Gap of an XYZ ferromagnet at its factorizing field on the body-centred cubic lattice

Spins ½ sit on the body-centred cubic lattice (each site has 8 neighbours). H sums a term h over the bonds: P + 2Q, where P projects on |↑↑⟩ − 3|↓↓⟩ and Q on the singlet. Bound the least nonzero level Δ in the limit of large tori.

All bounds are rounded outwards (lower ones down, upper ones up). The percentage width comes from the printed bounds.

In Pauli matrices, h = 3/4 − (13/20)XX′ − (7/20)YY′ − (1/4)ZZ′ − (1/5)(Z + Z′). The two uniform products of |↑⟩ ± (√3/3)|↓⟩ have zero energy, and overlap by 1/2 per site.

Upper bounds. Call one ground state's spin 0 and the orthogonal spin 1. Then h gives 01 the energy 13/10 and 11 the energy 2/5, with amplitude −7/10 for 01 ↔ 10 and −√3/5 for 01 ↔ 11. Waves of a few flips become orthogonal to both ground states on large tori. One flip spread evenly over all sites costs 8 × 3/5 = 24/5. The normalized uniform waves of one flip and two on bonds have the matrix [[24/5,−4√3/5], [−4√3/5,93/5]], whose lowest level gives Δ ≤ 4.67. Bloch waves of all configurations within 1, 2, 3 moves of one flip (5, 46, 486 per cell, 0.2 s) give 4.67, 4.64, 4.63, and 98.1% of the best one's weight is on single flips. Allowing up to 4 moves gains nothing in the first 3 digits.

Lower bounds come from H² ≥ γH. In H², products of disjoint bonds are ≥ 0, and adjacent ones obey {h,h′} ≥ −c(h + h′), with c set by the worse parity sector of three spins:
on ↓↑↑, ↑↓↑, ↑↑↓, ↓↓↓: h + h′ = [[11,−10,0,−3], [−10,20,−10,0], [0,−10,11,−3], [−3,0,−3,18]]/10, {h,h′} = [[20,−110,109,−57], [−110,200,−110,60], [109,−110,20,−57], [−57,60,−57,162]]/100, c = 89/110
Also h ≤ h² ≤ 2h. So each bond is left with γ = 1 − 14 × 89/110 ≈ −10, which proves nothing.

Knabe's argument squares the star of bonds at each site, which counts each adjacent pair once and each h² twice. The star of 8 has gap ≥ 0.756. Then each bond is left with γ = 0.756 + 0.756 − 2 ≈ −0.49, which proves nothing.
The squares of bonds have gap ≥ 0.932 (a root of 25x³ − 275x² + 818x − 544). Square each instead, with weight 1/3 so that no product is overcounted, correct the count of h², and pay c for the adjacent pairs left over. Then each bond is left with γ = 4 × 0.932 − 6 − 6 × 89/110 ≈ −7.1, which proves nothing.

A semidefinite program instead splits H² − γH, sharing out its nearby products and each P and Q among clusters so that every cluster's operator is ≥ 0:
clusters added | shapes so far | unknown weights | Δ ≥ | seconds
three connected sites | 3 | 6 | fails (≈ −9.4) | 0.01
a site with its neighbours and all their mutual bonds | 4 | 11 | 0.362 | 2
loops of 4 sites | 6 | 20 | 1.01 | 3
all connected sets of 4 | 16 | 89 | 1.01 | 3
all connected sets of 5 | 77 | 809 | 1.72 | 8
two loops with a common bond, up to 7 sites | 82 | 924 | 2.91 | 9
Without the products of disjoint bonds, the last row would give 0.362.

So 2.91 ≤ Δ ≤ 4.63, a width of 37% of the upper bound.